Is the CCSD density matrix that of any state? FClN⁺ with N–Cl at 2.4 Å, (12e, 9o)

The model geometry is Cs, with these bond lengths in Å: N–Cl 1.43; Cl–F 1.64. Angle: F–Cl–N 119°. From there N–Cl is set to 2.4 Å, the pieces moving rigidly. H is the Coulomb Hamiltonian of 12 electrons in the 9 natural orbitals of a ¹A′ CASSCF/cc-pVDZ solution, with 10 inner orbitals (9 a′, 1 a″) kept full. This finite model is defined by its integrals in double precision, and its lower bounds say nothing about the continuum.

Orbitals (Cs labels; main atomic weights):
1 (a″): π(Cl–F); F 2p 85%, Cl 3p 15%
2 (a′): F 2p
3 (a″): π*(Cl–F); Cl 3p 84%, F 2p 15%
4 (a′): σ(Cl–F); F 2p 59%, Cl 3p 38%
5 (a′): σ(N–Cl); Cl 3p 58%, N 2p 32%
6 (a′): N 2p
7 (a″): N 2pπ
8 (a′): σ*(N–Cl); N 2p 65%, Cl 3p 27%
9 (a′): σ*(Cl–F); Cl 3p 53%, F 2p 35%

The determinant Φ with occupations |222222000⟩ lies at −612.6215 hartree. E is H's lowest singlet eigenvalue, in millihartree (mEh) from there, and −E will be called the correlation energy. Which positivity conditions do the CCSD moments break, and does that take the CCSD energy below E?

Energy bounds are rounded outwards (lower ones down, upper ones up), and the Hartree–Fock, MP2, CCSD and CCSD(T) energies towards E. The bounds' gaps, and the percentages that follow, come from the printed numbers.

⟨H⟩ is linear in the one- and two-electron density matrices (the moments), so its minimum under conditions that every state obeys is a lower bound, here certified in interval arithmetic. The minimizing moments are called the optimum. With annihilators a, occupations n = a†a and their total N, ⟨B†B⟩ ≥ 0 for any linear combination B of monomials aa (D), a†a† (Q) or a†a (G). For aaa (T1) or a†aa (T2), the three-electron terms cancel in ⟨B†B + BB†⟩ ≥ 0. The moments are spin-invariant, and obey the sum rules ⟨X(N − 12)⟩ = ⟨XS_z⟩ = 0 for X = 1 or a†a.

Full CI (1,292 ¹A′ functions) gives a state Ψ with the leading weights |222222000⟩ 0.495, |222220200⟩ 0.349, |222202020⟩ 0.051, |222200220⟩ 0.041, |222022002⟩ 0.015, |222020202⟩ 0.011. Another singlet lies at most about 0.57 mEh higher, so an optimum may resemble a mixture of states more than Ψ. Ψ proves E ≤ −151.35 and is numerically exact, so a lower bound's gap to that is its own slack. MP2, CCSD (iterated from the CISD amplitudes) and CCSD(T) are floating-point values for the same H, on the restricted Hartree–Fock solution that Φ relaxes to. Its HOMO–LUMO gap is 0.42 hartree. In mEh from Φ, it lies at −13.43, MP2 at −78.45, CCSD at −145.28 and CCSD(T) at −150.02.

The CCSD moments are symmetrized matrix elements between its left (Λ) and right states. They obey the sum rules and give its energy, but since the two states differ, squares need not be positive. Like the optima, they are uncertified. In this selection, n with no arrow counts both spins, and S is an orbital's spin.
rounded mean of | Ψ | CCSD | DQG+T1+T2 | DQG
n₁ | 1.999 | 1.999 | 1.997 | 1.994
n₂ | 1.986 | 1.992 | 1.983 | 1.977
n₃ | 1.985 | 1.997 | 1.969 | 1.939
n₄ | 1.920 | 1.925 | 1.918 | 1.912
n₅ | 1.790 | 1.811 | 1.771 | 1.758
n₆ | 1.174 | 1.123 | 1.213 | 1.283
n₇ | 0.835 | 0.878 | 0.793 | 0.736
n₈ | 0.228 | 0.197 | 0.257 | 0.277
n₉ | 0.084 | 0.077 | 0.099 | 0.124
a†₇↑a†₇↓a₆↓a₆↑ | −0.485 | −0.495 | −0.456 | −0.415
a†₈↑a†₈↓a₅↓a₅↑ | −0.287 | −0.288 | −0.266 | −0.267
a†₉↑a†₉↓a₄↓a₄↑ | −0.166 | −0.172 | −0.164 | −0.171
S₃·S₇ | −0.009 | −0.001 | −0.018 | −0.032
S₄·S₉ | −0.008 | −0.004 | −0.008 | −0.011

An eigenvalue is the least value of a condition's mean square over B with coefficients of norm 1. For the CCSD moments:
condition | eigenvalue | its operator B
D | −0.0029 | 0.70 a₈↓a₇↑ − 0.70 a₈↑a₇↓ + …
Q | −0.0043 | 0.55 a†₃↑a†₇↓ − 0.55 a†₃↓a†₇↑ − 0.42 a†₇↑a†₇↓ − 0.39 a†₆↑a†₆↓ + 0.12 a†₅↑a†₆↓ + …
G | −0.011 | 0.49 a†₅↑a₈↑ + 0.49 a†₅↓a₈↓ + 0.44 a†₃↑a₇↑ + 0.44 a†₃↓a₇↓ + 0.15 a†₈↑a₅↑ + …
T1 | −0.0099 | 0.58 a₈↑a₇↓a₃↑ − 0.55 a₈↑a₇↑a₃↓ − 0.43 a₈↑a₇↓a₇↑ − 0.32 a₈↑a₆↓a₆↑ + 0.15 a₇↓a₇↑a₅↑ + …
T2 | −0.055 | 0.57 a†₆↓a₇↓a₇↑ − 0.42 n₇↑a₆↑ − 0.42 n₇↓a₆↑ + 0.39 n₆↓a₆↑ − 0.17 n₈↓a₆↑ + …

CCSD violates D, for example on orbitals 7 [N 2pπ] and 8 [σ*(N–Cl)]. For B = a₈↑a₇↑, B†B = n₇↑n₈↑ has the mean 0.050 in Ψ, but −0.002 in CCSD.

CCSD violates Q, for example on orbitals 5 [σ(N–Cl)] and 6 [N 2p]. For B = a†₅↑a†₆↑, B†B = (1−n₅↑)(1−n₆↑) = 1 − n₅↑ − n₆↑ + n₅↑n₆↑ has the mean 0.044 in Ψ, but −0.002 in CCSD.

CCSD violates G, for example on orbitals 5 [σ(N–Cl)] and 7 [N 2pπ]. For B = a†₅↑a₇↓, B†B = (1−n₅↑)n₇↓ = n₇↓ − n₅↑n₇↓ has the mean 0.047 in Ψ, but −0.002 in CCSD.

CCSD violates T1, for example on orbitals 3 [π*(Cl–F)], 7 [N 2pπ] and 8 [σ*(N–Cl)]. Take B₁ = a₈↑a₇↓a₇↑ and B₂ = a₈↑a₇↓a₃↑ (braces are anticommutators).
rounded mean of | Ψ | CCSD
{B₁†, B₁} = n₇↑n₇↓n₈↑ + (1−n₇↑)(1−n₇↓)(1−n₈↑) = 1 − n₇↑ − n₇↓ − n₈↑ + n₇↑n₇↓ + n₇↑n₈↑ + n₇↓n₈↑ | 0.5629 | 0.4573
{B₂†, B₂} = n₃↑n₇↓n₈↑ + (1−n₃↑)(1−n₇↓)(1−n₈↑) | 0.0534 | −0.0008
{B₁†, B₂} = [n₇↓n₈↑ − (1−n₇↓)(1−n₈↑)]a†₇↑a₃↑ = −(1 − n₇↓ − n₈↑)a†₇↑a₃↑ | −0.0108 | 0.0326
The last column's −0.0008 for B₂ is already impossible, and the cross term makes it worse. For B = B₁ − 9B₂, ⟨B†B + BB†⟩ = 0.4573 − 81×0.0008 − 18×0.0326 = −0.1943, against 5.0827 in Ψ.

CCSD violates T2, for example on orbitals 5 [σ(N–Cl)], 6 [N 2p] and 7 [N 2pπ]. Take B₁ = a†₇↓a₆↓a₆↑, B₂ = n₅↑a₇↑ and B₃ = n₇↓a₇↑, with {B₁†, B₂} = 0.
rounded mean of | Ψ | CCSD
{B₁†, B₁} = n₆↑n₆↓(1−n₇↓) + (1−n₆↑)(1−n₆↓)n₇↓ = n₇↓ + n₆↑n₆↓ − n₆↑n₇↓ − n₆↓n₇↓ | 0.990 | 0.998
{B₂†, B₂} = n₅↑n₇↑ + n₅↑(1−n₇↑) | 0.895 | 0.906
{B₃†, B₃} = n₇↑n₇↓ + (1−n₇↑)n₇↓ | 0.417 | 0.439
{B₁†, B₃} = a†₆↑a†₆↓a₇↓a†₇↓a₇↓a₇↑ = a†₆↑a†₆↓a₇↓a₇↑ | −0.485 | −0.495
{B₂†, B₃} = n₅↑n₇↑n₇↓ + n₅↑(1−n₇↑)n₇↓ = n₅↑n₇↓ | 0.370 | 0.441
For B = B₁ − B₂ + 2B₃, the last column gives ⟨B†B + BB†⟩ = 0.998 + 0.906 + 4×0.439 − 4×0.495 − 4×0.441 = −0.084, against 0.133 in Ψ.

The lower bounds L are:
conditions | L | gap over −E | seconds
DQ | −2167.56 | 1332% | 0.6
DQG | −169.81 | 12% | 0.6
DQG+T1 | −165.00 | 9.0% | 1.5
DQG+T1+T2 | −153.59 | 1.5% | 14
Each comes with an identity ⟨H⟩ − L = a sum of squares, which holds for any moments that obey the sum rules. Split by condition, the certificates found give, in mEh:
certificate | moments | D | Q | G | T1 | T2 | rounding | ⟨H⟩ − L
DQ | Ψ | 239.19 | 1777.02 | – | – | – | 0.00 | 2016.21
DQ | CCSD | 237.75 | 1784.53 | – | – | – | 0.00 | 2022.28
DQG | Ψ | 0.63 | 3.22 | 14.60 | – | – | 0.01 | 18.46
DQG | CCSD | 0.71 | 4.67 | 19.15 | – | – | 0.00 | 24.53
DQG+T1 | Ψ | 0.00 | 2.32 | 8.16 | 3.16 | – | 0.01 | 13.65
DQG+T1 | CCSD | 0.00 | 3.34 | 11.97 | 4.40 | – | 0.01 | 19.72
DQG+T1+T2 | Ψ | 0.01 | 0.19 | 0.42 | 0.11 | 1.49 | 0.02 | 2.24
DQG+T1+T2 | CCSD | 0.03 | 0.71 | 1.23 | 0.27 | 6.08 | −0.01 | 8.31

CCSD is at least 6.07 mEh above E (about 4.0% of −E), although no state has its moments. CCSD(T) is at least 1.33 mEh above E (about 0.88% of −E). MP2 is at least 72.90 mEh above E (about 48% of −E).